Quantum free energy of two trapped particles with a quartic bond at T = 1

With ħ and Boltzmann's constant 1, H = (p_x² + p_y²)/2 + V on the whole plane, and V = (1/2)x² + (1/2)y² + (1/2)(x − y)⁴. Bound F = −T ln Z, where Z = tr e^(−H/T).

Bounds are rounded outwards (lower ones down, upper ones up), and the gaps between them come from the printed numbers, unless stated otherwise.

Expanded, V = (1/2)x⁴ − 2x³y + 3x²y² − 2xy³ + (1/2)y⁴ + (1/2)x² + (1/2)y².

Take a Gaussian state centred at 0 with covariances [2/3, 4/9; 4/9, 2/3] in position and [5/4, −1/4; −1/4, 5/4] in momentum. By Wick, ⟨x⁴⟩ = 4/3, ⟨x³y⟩ = 8/9, ⟨x²y²⟩ = 68/81, ⟨xy³⟩ = 8/9, ⟨y⁴⟩ = 4/3, ⟨x²⟩ = 2/3 and ⟨y²⟩ = 2/3, so ⟨H⟩ = 5/4 + 2/3 − 16/9 + 68/27 − 16/9 + 2/3 + 1/3 + 1/3 = 239/108. The covariances' product has eigenvalues (n + ½)² = 1/3, 10/9, and those Bose occupations give the entropy S = Σ[(n + 1)ln(n + 1) − n ln n] ≈ 1.2906. Any state has ⟨H⟩ − TS ≥ F (Gibbs–Bogoliubov), so F ≤ 0.9224.

Oscillator states |n,m⟩ of frequencies 2 and 2 have ⟨H⟩ = (3/16)n² + (3/4)nm + (3/16)m² + (29/16)n + (29/16)m + 13/8, whose lowest values are 1.625, 3.625, 3.625, 6.000, 6.000, 6.375. By Peierls's inequality their Boltzmann factors sum to at most Z, so all those with n, m ≤ 17 together give F ≤ 1.3573.

From below, V = (7/6)x² − (4/3)xy + (7/6)y² − 2/9 + P with P = (1/2)(x² − 2xy + y² − 2/3)² ≥ 0. Dropping P lowers every level, and leaves a harmonic well with floor −2/9, Hessian [7/3, −4/3; −4/3, 7/3] and ω² = 1, 11/3. The floor plus Σ T ln(2 sinh(ω/2T)), about −0.2222 + 0.0413 + 0.7980, gives F ≥ 0.6171.

Golden–Thompson, tr e^(A+B) ≤ tr e^A e^B, puts F above its classical value: Z ≤ (T/2π) ∫e^(−V/T). The first factor is 0.15915, and interval arithmetic puts the integral at most 3.4182, so F ≥ 0.6087.

Jensen's inequality for paths about their centroid (Feynman–Hibbs) smears V with variance 1/(12T) = 1/12 into (1/2)x⁴ − 2x³y + 3x²y² − 2xy³ + (1/2)y⁴ + x² − xy + y² + 1/8. The same formula then bounds Z from below, with an integral of at least 2.5096, so F ≤ 0.9178.

Another split, picked for its gap in a larger basis, is V = (5/2)x² − 4xy + (5/2)y² − 2 + P with P = (1/2)(x² − 2xy + y² − 2)². Now keep P, and let Π project on the harmonic well's states of few quanta. The levels of ΠHΠ bound F from above. Replacing P by the smaller PΠ(ΠPΠ)⁻¹ΠP (Bazley–Fox) bounds it from below, and changes only finitely many harmonic levels, so the rest sum exactly. Gaps are relative to the estimated mean energy above V's minimum, Δ ≈ 2.26.
quanta | states | F ≥ | F ≤ | gap/Δ | time
1 | 3 | 0.525 | 1.119 | 26% | <0.01 s
2 | 6 | 0.742 | 0.980 | 11% | <0.01 s
4 | 15 | 0.873 | 0.912 | 1.7% | <0.01 s
6 | 28 | 0.8933 | 0.8989 | 0.25% | <0.01 s
8 | 45 | 0.89614 | 0.89695 | 0.036% | 0.01 s
12 | 91 | 0.896577 | 0.896594 | 0.00075% | 0.04 s
16 | 153 | 0.8965854 | 0.8965859 | 2.2×10⁻⁵% | 0.06 s
With 15 states the first levels lie in [1.4515, 1.4518], [2.449, 2.459], [3.449, 3.459], [3.78, 3.83], [4.44, 4.50], [4.78, 4.83]. With the first split, 45 states would leave an unrounded gap of 0.097% of Δ. That split's harmonic bound beats the first row's lower bound.

These are the bounds on F over a range of temperatures, with each simple method's parameters chosen anew.
T | harmonic: F ≥ | classical: F ≥ | 153 states | Gaussian: F ≤ | Peierls: F ≤ | Hibbs: F ≤
2 | −1.540 | −1.271 | [−1.079, −1.077] | −1.008 | 0.003 | −1.071
1 | 0.617 | 0.608 | [0.896, 0.897] | 0.923 | 1.358 | 0.918
1/2 | 1.152 | 0.931 | [1.374, 1.375] | 1.391 | 1.607 | 1.470
1/4 | 1.236 | 0.783 | [1.446, 1.447] | 1.462 | 1.625 | 1.973